A waveguide of width 2 with four bulges

x | 0 | 2 | 6 | 8 | 12 | 13 | 16 | 20 | 22 | 23 | 26
ceiling | 2 | 3 | 2 | 3 | 3 | 2 | 3 | 2 | 2 | 3 | 2
floor | 0 | −1 | 0 | −1 | −1 | 0 | −1 | 0 | 0 | −1 | 0

Two hard walls run straight between these heights, and level beyond them. Bound the eigenvalues λₙ of −∇² below the continuum.

Bounds are rounded outwards (lower ones down, upper ones up), and all levels with the potential V are rounded down. Gaps and percentages come from the printed numbers.

The continuum's edge is π²/4 = 2.467401. A cross-section of width w costs at least V = π²/w², so the lowest level of −f″ + Vf is a lower bound. Trial states f(x) times the local transverse ground state instead see W = V + (π²(a² + ab + b²)/3 + (a − b)²/4)/w², where a and b are the floor's and ceiling's slopes. So every level of −f″ + Wf is an upper bound (Born–Huang).

x | w | a, b | Ww²
0 to 2 | 2 to 4 | −1/2, 1/2 | 13π²/12 + 1/4 = 10.94
2 to 6 | 4 to 2 | 1/4, −1/4 | 49π²/48 + 1/16 = 10.14
6 to 8 | 2 to 4 | −1/2, 1/2 | 13π²/12 + 1/4 = 10.94
8 to 12 | 4 | 0, 0 | π² = 9.870
12 to 13 | 4 to 2 | 1, −1 | 4π²/3 + 1 = 14.16
13 to 16 | 2 to 4 | −1/3, 1/3 | 28π²/27 + 1/9 = 10.35
16 to 20 | 4 to 2 | 1/4, −1/4 | 49π²/48 + 1/16 = 10.14
20 to 22 | 2 | 0, 0 | π² = 9.870
22 to 23 | 2 to 4 | −1, 1 | 4π²/3 + 1 = 14.16
23 to 26 | 4 to 2 | 1/3, −1/3 | 28π²/27 + 1/9 = 10.35

At the energy edge − κ², the solution that decays on the left starts with f′/f = κ. By Sturm, a level lies lower exactly if f has a node or ends with f′/f < −κ. In unit steps, integrate with each step's least V at κ = 1.4, and with its largest W at κ = 1.2. The integration carries unrounded values.

to x | w there | least V | f′/f | largest W | f′/f
1 | 3 | 1.097 | 0.871 | 2.736 | 1.299
2 | 4 | 0.617 | 0.530 | 1.216 | 0.664
3 | 7/2 | 0.617 | 0.421 | 0.828 | 0.263
4 | 3 | 0.806 | 0.501 | 1.126 | 0.286
5 | 5/2 | 1.097 | 0.701 | 1.622 | 0.633
6 | 2 | 1.579 | 0.986 | 2.534 | 1.162
7 | 3 | 1.097 | 0.810 | 2.736 | 1.296
8 | 4 | 0.617 | 0.514 | 1.216 | 0.664
9 | 4 | 0.617 | 0.414 | 0.617 | 0.105
10 | 4 | 0.617 | 0.371 | 0.617 | −0.332
11 | 4 | 0.617 | 0.351 | 0.617 | −1.322
12 | 4 | 0.617 | 0.341 | 0.617 | node
13 | 2 | 0.617 | 0.336 | 3.540 | –
14 | 8/3 | 1.388 | 0.812 | 2.587 | –
15 | 10/3 | 0.888 | 0.668 | 1.455 | –
16 | 4 | 0.617 | 0.470 | 0.931 | –
17 | 7/2 | 0.617 | 0.396 | 0.828 | –
18 | 3 | 0.806 | 0.491 | 1.126 | –
19 | 5/2 | 1.097 | 0.698 | 1.622 | –
20 | 2 | 1.579 | 0.986 | 2.534 | –
21 | 2 | 2.467 | 1.371 | 2.467 | –
22 | 2 | 2.467 | 1.398 | 2.467 | –
23 | 4 | 0.617 | 0.640 | 3.540 | –
24 | 10/3 | 0.617 | 0.461 | 0.931 | –
25 | 8/3 | 0.888 | 0.567 | 1.455 | –
26 | 2 | 1.388 | 0.870 | 2.587 | –

The first ends above −1.4 with no node, so no level is below 0.5074. The second has a node, so λ₁ ≤ 1.028. These and finer steps give these levels, where with V only the first is a bound:

step | levels with V | with W
1 | 0.7428, 0.9096, 0.9621, 1.101, 1.148, 1.508, 1.673, 1.906, 2.078, 2.290 | 0.9123, 1.272, 1.404, 1.720, 1.930, 2.118, 2.361
1/4 | 0.7913, 1.004, 1.066, 1.251, 1.285, 1.691, 1.836, 2.086, 2.279, 2.46425 | 0.8498, 1.118, 1.208, 1.487, 1.533, 1.887, 2.061, 2.3721
1/32 | 0.8052, 1.037, 1.104, 1.311, 1.331, 1.750, 1.896, 2.151, 2.346 | 0.8357, 1.081, 1.163, 1.433, 1.451, 1.826, 1.987, 2.286, 2.45912

Cutting off a lead 1.5 widths down with a Robin wall of coefficient κ leaves a tail that costs at least its threshold minus κ². So λₙ is at least the smaller of that and the cut region's n-th level, which finite elements bound by Lehmann–Goerisch. The same functions, with tails that decay at the rate κ, give upper bounds. Binding is the edge minus the upper bound.

n | κ | lower | upper | binding/edge | gap/binding
1 | 1.279 | 0.828680 | 0.828682 | 66.4% | 0.00012%
2 | 1.182 | 1.06870 | 1.06871 | 56.7% | 0.00071%
3 | 1.149 | 1.14654 | 1.14655 | 53.5% | 0.00076%
4 | 1.03 | 1.40446 | 1.40447 | 43.1% | 0.00094%
5 | 1.029 | 1.40739 | 1.40740 | 43.0% | 0.00094%
6 | 0.8147 | 1.80341 | 1.80342 | 26.9% | 0.0015%
7 | 0.7122 | 1.95995 | 1.95997 | 20.6% | 0.0039%
8 | 0.4791 | 2.23773 | 2.23775 | 9.31% | 0.0087%
9 | 0.2075 | 2.42429 | 2.42430 | 1.75% | 0.023%

Neumann cuts at x = 0 and 26 leave level 10 at or above 2.580, so exactly nine levels lie below the edge. Of the binding energies of the first nine, in steps of 1/32, V gives 101%, 102%, 103%, 109%, 107%, 108%, 113%, 138% and 282%, and W gives 100%, 99%, 99%, 97%, 96%, 97%, 95%, 79% and 19%.